The best order of 4 unequal ions in a linear harmonic trap

4 classical particles move on the x axis: 2 of kind A (charge q = 3, trap energy 1.5x²), 1 of kind B (charge q = 4, trap energy 2x²) and 1 of kind C (charge q = 9, trap energy 4.5x²). A pair at distance r adds qq′/r. Find the order in the ground state, and enclose its energy E₀.

Bounds, including the cost of other orders, are rounded outwards (lower ones down, upper ones up), and the closest rival's energy down and its slack up. Percentages come from the printed bounds.

Clusters first. Write each trap energy as kx²/2. The k total 19, so Lagrange's identity bounds the trap energy below by Σ_pairs kk′r²/38, and each pair can be minimized alone.
pair | number | energy | best r | minimum
AA | 1 | (9/38)r² + 9/r | 2.668 | 5.0592
AB | 2 | (6/19)r² + 12/r | 2.668 | 6.7456
AC | 2 | (27/38)r² + 27/r | 2.668 | 15.1776
BC | 1 | (18/19)r² + 36/r | 2.668 | 20.2368
So E₀ ≥ 69.14. The sum of a triple's three such pair energies has the minimum (certified as below) ABA 20.533 (×1), ACA 37.963 (×1), ACB 45.432 (×2). Each pair lies in 2 triples, and dividing the total by 2 gives E₀ ≥ 74.68.

In a fixed order each pair energy is convex in x′ − x, so it lies above its tangent at trial positions, a constant force qq′/r². The particles then decouple. With G the net force on one from the others, minimizing kx²/2 − Gx gives E ≥ E_trial − Σ (kx − G)²/(2k) for that whole order. Take ABCA at −2.8, −1.3, 0.6, 2.6. For each later particle, a row gives the distance, the pair energy and the force on that particle.
A₁ | 1.5, 8, 5.333 | 3.4, 7.941, 2.336 | 5.4, 1.667, 0.309
B₂ | 1.9, 18.947, 9.972 | 3.9, 3.077, 0.789
C₃ | 2, 13.5, 6.75
particle | G | kx | slack
A₁ | −7.978 | −8.4 | 0.0297
B₂ | −5.428 | −5.2 | 0.00650
C₃ | 5.558 | 5.4 | 0.00139
A₄ | 7.848 | 7.8 | 0.000384
The rows' pair energies sum to 17.608 + 22.024 + 13.5, and the trap adds 26.900. The minimum for ABCA is therefore in [79.994, 80.033].

trial for ABCA | lower | upper | gap/E₀
equal spacing 1.8 from −2.9, matched to the equilibrium | 76.8 | 80.8 | 5.0%
equilibrium rounded to 0.1 | 79.994 | 80.033 | 0.049%
equilibrium rounded to 0.01 | 80.0190 | 80.0226 | 0.0045%
equilibrium rounded to 0.001 | 80.022052 | 80.022102 | 6.2×10⁻⁵%
Measured from the final upper bound, the cluster bounds leave 14% and 6.7%.

The closest rival, AACB, taken at −2.77, −1.44, 0.33, 2.41, has the unbalanced forces −0.035, −0.02, 0.137, −0.062, so it can't go below its energy less its slack, 80.198 − 0.002 = 80.196. Certifying all 6 orders (up to reflection) at their equilibria, in interval arithmetic, took under 0.01 s.
rank | order | spacings | E, at least
1 | ABCA | 1.47, 1.90, 2.00 | 80.022095
2 | AACB | 1.33, 1.77, 2.07 | 80.197
3 | ACAB | 2.00, 1.75, 1.41 | 80.401
4 | AABC | 1.29, 1.28, 1.87 | 82.29
5 | ABAC | 1.43, 1.27, 1.73 | 82.35
6 | BAAC | 1.36, 1.14, 1.72 | 82.83
The first equilibrium's energy is at most 80.022096. So 80.022095 ≤ E₀ ≤ 80.022096, and the ground state is ABCA. Any inequivalent order costs at least 0.17 more, about 0.21% of E₀.